When does the finite-range well −ln(r)/r first bind in two dimensions, |m| = 1? Pointwise and averaged bounds

Take H = −∇² − g v(r) (ħ = 1, mass ½) in the continuum in two dimensions, with v(r) = −ln(r)/r for r < 1 and v = 0 beyond. Bound states with |m| = 1 appear at g = g₁, g₂, …. Write the radial function at zero energy as r f, and bound g₁ by iterating from f₀ = 1. Compare the start 1 − r⁴/3, and the case of |m| = 2.

Bounds are rounded outwards (lower ones down, upper ones up), and Temple's parameter ρ is rounded down. Errors and gaps come from the printed numbers.

Let h = Gf be the bounded solution of −h″ − 3h′/r = v f on r ≤ 1 with h′(1) = −2h(1), which joins on to the radial function 1/r outside. G has a positive kernel and eigenvalues 1/gⱼ, so g₁ lies between the extremes of f/Gf for any positive f (Collatz–Wielandt). Put fₙ₊₁ = Gfₙ.

v f₀ = −ln(r)/r
f₁ = 1/2 − 4r/9 + r ln(r)/3
f₀/f₁ has its minimum 1/(1/2) = 2 at r = 0, and has its maximum 1/(1/18) = 18 at r = 1.
v f₁ = −ln(r)/(2r) + 4 ln(r)/9 − ln²(r)/3
f₂ = 11/72 − 2r/9 + r ln(r)/6 + 5r²/64 − 17r² ln(r)/144 + r² ln²(r)/24
f₁/f₂ has its minimum (1/2)/(11/72) = 36/11 ≈ 3.2727 at r = 0, and has its maximum (1/18)/(5/576) = 32/5 = 6.4 at r = 1.
v f₂ = −11 ln(r)/(72r) + 2 ln(r)/9 − ln²(r)/6 − 5r ln(r)/64 + 17r ln²(r)/144 − r ln³(r)/24
f₃ = 1183/31104 − 11r/162 + 11r ln(r)/216 + 5r²/128 − 17r² ln(r)/288 + r² ln²(r)/48 − 2293r³/303750 + 11167r³ ln(r)/648000 − 133r³ ln²(r)/10800 + r³ ln³(r)/360
f₂/f₃ has its minimum (11/72)/(1183/31104) = 4752/1183 ≈ 4.0169 at r = 0, and has its maximum (5/576)/(5333/3240000) = 28125/5333 ≈ 5.2738 at r = 1. Then f₄ is found in the same way, but not written out.

G is symmetric, so aᵢ₊ⱼ = ∫₀¹ r³ v fᵢ fⱼ dr depends only on i + j, and each aₖ/aₖ₊₁ is a Rayleigh quotient above g₁.
a₀ = 1/9 ≈ 0.1111111
a₁ = 1/18 − 1/36 − 1/96 = 5/288 ≈ 0.01736111, a₀/a₁ = 32/5 = 6.4
a₂ = 11/648 − 1/72 − 1/192 + 1/320 + 17/9000 + 1/2500 = 5333/1620000 ≈ 0.003291975, a₁/a₂ = 28125/5333 ≈ 5.273767
a₃ = 28991/43740000 ≈ 0.0006628029, a₂/a₃ = 143991/28991 ≈ 4.966748
a₄ ≈ 0.0001363847, a₃/a₄ ≈ 4.859804

Temple's inequality needs a number ρ ≤ g₂. Here Tr G = ∫₀¹ r v dr/2 = 1/2 = 0.5, so g₁ ≤ a₁/a₂ ≤ 5.274 gives g₂ ≥ 1/(1/2 − 1/5.274) ≥ 3.22, which is no use, being below g₁. Likewise Tr G² = 1/18 ≈ 0.055556 gives g₂ ≥ 7.14. With ρ = 7.14, g₁ ≥ (ρaₖ₊₁ − aₖ)/(ρaₖ₊₂ − aₖ₊₁) if the numerator is positive, and k = 0 gives about 0.0128472/0.00614359. The row for fₙ gives the extremes of fₙ₋₁/fₙ, and then Temple's lower and Rayleigh's upper bound from the unrounded moments up to a₂ₙ, each pair with its relative gap.

iterate | least ratio | greatest | gap/g₁ | Temple | Rayleigh | gap/g₁
f₁ | 2.00 | 18.0 | 334% | 2.09 | 5.28 | 67%
f₂ | 3.27 | 6.40 | 65% | 4.63 | 4.860 | 4.8%
f₃ | 4.01 | 5.28 | 27% | 4.768 | 4.803 | 0.73%
f₄ | 4.41 | 4.97 | 12% | 4.7867 | 4.7926 | 0.12%

A validated node count gives 4.79048 < g₁ < 4.79049, and g₂ ≈ 11.33. Measured from the middle of that interval, the last step divided the least ratio's error by 2.1 and Rayleigh's by 5.9. Knowing g₂ ≥ 11.3 would raise Temple's bound at f₂ to 4.779, and cut its error from 3.4% to 0.24%.

Starting instead from f₀ = 1 − r⁴/3:
v f₀ = −ln(r)/r + r³ ln(r)/3
f₁ = 37/75 − 4r/9 + r ln(r)/3 + 4r⁵/1225 − r⁵ ln(r)/105
f₀/f₁ has its minimum 1/(37/75) = 75/37 ≈ 2.0270 at r = 0, and has its maximum (2/3)/(23/441) = 294/23 ≈ 12.783 at r = 1.
v f₁ = −37 ln(r)/(75r) + 4 ln(r)/9 − ln²(r)/3 − 4r⁴ ln(r)/1225 + r⁴ ln²(r)/105
f₂ = 1187/7938 − 148r/675 + 37r ln(r)/225 + 5r²/64 − 17r² ln(r)/144 + r² ln²(r)/24 − 47r⁶/1036800 + 389r⁶ ln(r)/2116800 − r⁶ ln²(r)/5040
f₁/f₂ has its minimum (37/75)/(1187/7938) = 97902/29675 ≈ 3.2991 at r = 0, and has its maximum (23/441)/(5659/677376) = 35328/5659 ≈ 6.2428 at r = 1.
a₀ = 1/9 − 2/147 + 1/1089 = 5252/53361 ≈ 0.09842394
a₁ = 37/675 − 1/36 − 1/96 − 37/11025 + 313/132300 + 19/40320 − 1/132300 − 1/272160 = 24523/1524096 ≈ 0.01609019, a₀/a₁ = 18150912/2967283 ≈ 6.117014
a₂ ≈ 0.0030817803, a₁/a₂ ≈ 5.221071
So a₁/a₂ gives g₁ ≤ 5.23, an error of 9.2% instead of 10%, and f₁/f₂ lies between 3.29 and 6.25, a gap of 62% instead of 65%.

For |m| = 2, the radial function is r²f, −h″ − 5h′/r = v f with h′(1) = −4h(1), and aᵢ₊ⱼ = ∫₀¹ r⁵ v fᵢ fⱼ dr. From f₀ = 1:
v f₀ = −ln(r)/r
f₁ = 1/4 − 6r/25 + r ln(r)/5
f₀/f₁ has its minimum 1/(1/4) = 4 at r = 0, and has its maximum 1/(1/100) = 100 at r = 1.
v f₁ = −ln(r)/(4r) + 6 ln(r)/25 − ln²(r)/5
f₂ = 7/200 − 3r/50 + r ln(r)/20 + 137r²/5400 − 19r² ln(r)/450 + r² ln²(r)/60
f₁/f₂ has its minimum (1/4)/(7/200) = 50/7 ≈ 7.1429 at r = 0, and has its maximum (1/100)/(1/2700) = 27 at r = 1.
a₀ = 1/25 = 0.04
a₁ = 1/100 − 1/150 − 1/540 = 1/675 ≈ 0.001481481, a₀/a₁ = 27
a₂ = 7/5000 − 1/600 − 1/2160 + 137/264600 + 19/77175 + 1/24010 = 49253/648270000 ≈ 0.00007597606, a₁/a₂ = 960400/49253 ≈ 19.49932
a₃ ≈ 4.441299×10⁻⁶, a₂/a₃ = 50435072/2948261 ≈ 17.10672
a₄ ≈ 2.762098×10⁻⁷, a₃/a₄ ≈ 16.07944
Tr G³ = 1/2592 ≈ 0.00038580 and g₁ ≤ a₁/a₂ ≤ 19.5 allow ρ = 15.8. That is too low for Temple's inequality at f₂, so the least value of f₁/f₂ and the quotient a₃/a₄ leave 7.1 ≤ g₁ ≤ 16.1.